Ground-state bootstrap of coupled anharmonic modes

On the whole of ℝ³, with ħ = 1, H = p_x² + 0.5p_y² + 0.5p_z² + V and
  V = 0.5x⁴ + 0.5y² + y⁴ + z² + 0.1z⁴ + 0.25x²z² − 0.25xy² + 0.1xy²z.
Bound the ground energy E₀ on both sides.

Bounds, including derived ones, are rounded outwards (lower ones down, upper ones up). Widths, growth factors and percentages come from the printed numbers, and keep two significant digits.

The ground state is invariant under y → −y. The partial derivatives of V are
  V_x = 2x³ + 0.5xz² + 0.1y²z − 0.25y²
  V_y = 0.2xyz + 4y³ − 0.5xy + y
  V_z = 0.5x²z + 0.1xy² + 0.4z³ + 2z
Stationarity, ⟨[H, O]⟩ = 0, gives
  O = xp_x: ⟨p_x²⟩ = ⟨x⁴⟩ + 0.25⟨x²z²⟩ + 0.05⟨xy²z⟩ − 0.125⟨xy²⟩
  O = yp_y: ⟨p_y²⟩ = 0.2⟨xy²z⟩ + 4⟨y⁴⟩ − 0.5⟨xy²⟩ + ⟨y²⟩
  O = zp_z: ⟨p_z²⟩ = 0.5⟨x²z²⟩ + 0.1⟨xy²z⟩ + 0.4⟨z⁴⟩ + 2⟨z²⟩
  O = p_x: 2⟨x³⟩ + 0.5⟨xz²⟩ + 0.1⟨y²z⟩ − 0.25⟨y²⟩ = 0
  O = p_z: 0.5⟨x²z⟩ + 0.1⟨xy²⟩ + 0.4⟨z³⟩ + 2⟨z⟩ = 0
So E₀ = ⟨ε⟩, with ε = 1.5x⁴ + 0.75x²z² + 0.3xy²z + 3y⁴ + 0.3z⁴ − 0.625xy² + y² + 2z².

Every state has ⟨O†O⟩ ≥ 0, and the ground state also has ⟨O†[H, O]⟩ ≥ 0, as O cannot lower its energy. For O = ∂_x + W, with a polynomial W, these are ⟨P⟩ ≥ 0 and ⟨N⟩ ≥ 0, where
  P = 0.5xV_x + W² − W_x, N = ½V_xx − 2WV_x + W_x² + 0.5W_y² + 0.5W_z², and likewise in the other variables, with their own ⟨p²⟩ from above as the first term of P.

From below:
  O = ∂_x + 0.8x − 0.2y²: P₁ = x⁴ + 0.25x²z² + 0.05xy²z + 0.04y⁴ − 0.445xy² + 0.64x² − 0.8
  O = ∂_y + 1.5y: P₂ = 0.2xy²z + 4y⁴ − 0.5xy² + 3.25y² − 1.5
  O = ∂_z + 1.6z: P₃ = 0.5x²z² + 0.1xy²z + 0.4z⁴ + 4.56z² − 1.6
  ε − P₁ − 0.5P₂ − 0.5P₃ = 0.5x⁴ + 0.25x²z² + 0.1xy²z + 0.96y⁴ + 0.1z⁴ + 0.07xy² − 0.64x² − 0.625y² − 0.28z² + 2.35
This equals 1.94 + Σ vᵀGv, where the positive pivots of G's Gaussian elimination show that it is a sum of squares:
  v = (z², y², x², x, 1), G = [0.1, −0.0195, 0.125, 0, −0.14; −0.0195, 0.96, −0.037, 0.035, −0.3125; 0.125, −0.037, 0.5, 0, −0.33; 0, 0.035, 0, 0.02, 0; −0.14, −0.3125, −0.33, 0, 0.41], pivots ≈ 0.10, 0.96, 0.34, 0.019, 0.011
  v = (yz, xy), G = [0.039, 0.05; 0.05, 0.074], pivots ≈ 0.039, 0.0099
Hence E₀ ≥ 1.94.

From above:
  O = ∂_x + 1.6x: N₄ = −6.4x⁴ − 1.6x²z² − 0.32xy²z + 0.8xy² + 3x² + 0.25z² + 2.56
  O = ∂_y + 2.5y: N₅ = −xy²z − 20y⁴ + 2.5xy² + 0.1xz + y² − 0.25x + 3.625
  O = ∂_z + 1.7z: N₆ = −1.7x²z² − 0.34xy²z − 1.36z⁴ + 0.25x² − 6.2z² + 2.445
  −ε − 0.3N₄ − 0.2N₅ − 0.3N₆ = 0.42x⁴ + 0.24x²z² + 0.098xy²z + y⁴ + 0.108z⁴ − 0.115xy² − 0.975x² − 0.02xz − 1.2y² − 0.215z² + 0.05x − 2.2265
This equals −3.2 + vᵀGv:
  v = (z², y², xz, x², x, 1), G = [0.108, 0, 0, 0.08, 0, −0.1075; 0, 1, 0.049, 0, −0.0575, −0.6; 0, 0.049, 0.08, 0, 0, −0.01; 0.08, 0, 0, 0.42, 0, −0.5; 0, −0.0575, 0, 0, 0.025, 0.025; −0.1075, −0.6, −0.01, −0.5, 0.025, 0.9735], pivots ≈ 0.11, 1.0, 0.078, 0.36, 0.022, 0.0070
Hence E₀ ≤ 3.2.

Give weight 1 to x, y and z and weight 2 to each momentum. Both conditions, for all O up to a total weight, and stationarity, for products of two such O, form a semidefinite program in the moments. Its least and greatest ⟨H⟩ bound E₀, and its duals are checked exactly. The width between the bounds is relative to the zero-point energy, E₀ − min V ≈ 2.42.

constraints | free moments | lower | upper | width | seconds
⟨V⟩ with position moments only | 21 | −0.0001 | none | — | 0.02
weight 2, without ⟨O†[H, O]⟩ ≥ 0 | 18 | 2.01 | none | — | 0.04
weight 2 (13 operators) | 28 | 2.01 | 3.09 | 0.45 | 0.04
weight 3 (32 operators) | 78 | 2.4168 | 2.463 | 0.019 | 0.3
weight 4 (71 operators) | 149 | 2.420239 | 2.42087 | 2.6×10⁻⁴ | 4
weight 5 (140 operators) | 297 | 2.42025461 | 2.42025541 | 3.3×10⁻⁷ | 70

Trial states give E₀ ≤ 2.42124 (Hartree product) and E₀ ≤ 2.42025465 (24 oscillator states a variable). The bootstrap's upper bound passes the first at weight 4.

With constraints left out at weight 3, each bound's distance from the opposite end of the best interval, [2.42025461, 2.42025465], grows by the factor in brackets:

restriction | lower | upper
momenta appear in no product | 2.4109 (×2.7) | 3.08 (×15)
no O above weight 2 mixes variables | 2.391 (×8.5) | 2.468 (×1.1)
⟨O†[H, O]⟩ ≥ 0 only to weight 2, stationarity kept | 2.01 (×120) | 3.09 (×16)
no O of weight 3 acts on x | 2.18 (×70) | 2.83 (×9.6)
no O of weight 3 acts on z | 2.381 (×11) | 2.486 (×1.5)

The same constraints bound other means. The further columns are uncertified.

mean of | certified at weight 3 | a loose optimum at weight 2, without ⟨O†[H, O]⟩ ≥ 0 | Hartree product state
x | [0.011, 0.041] | 0.022 | 0.026
z | [−0.0012, 0.0004] | −0.00023 | −0.00026
x² | [0.429, 0.454] | 0.60 | 0.45
y² | [0.2504, 0.2601] | 0.33 | 0.26
z² | [0.3102, 0.3120] | 0.32 | 0.31
x²y² | [0.107, 0.133] | 0.20 | 0.11
y²z² | [0.0777, 0.0853] | 0.11 | 0.080
xz | [−0.0032, −0.0007] | −0.0040 | 0 within 10⁻⁴
x⁴ | [0.537, 0.560] | 0.37 | 0.54

The covariance of x² and y² is in [−0.012, 0.026], which leaves its sign open. O = y + 0.04xy − 0.01xyz has zero mean, ⟨O[H, O]⟩ ≤ 0.5025 and ⟨O²⟩ ≥ 0.2512, so E₁ − E₀ ≤ 2.001 (diagonalization gives 1.606). A Gaussian with variances 0.43, 0.25 and 0.31, centred at (0.02, 0, 0), gives E₀ ≤ 2.4460, above the best upper bound by 1.1% of the zero-point energy.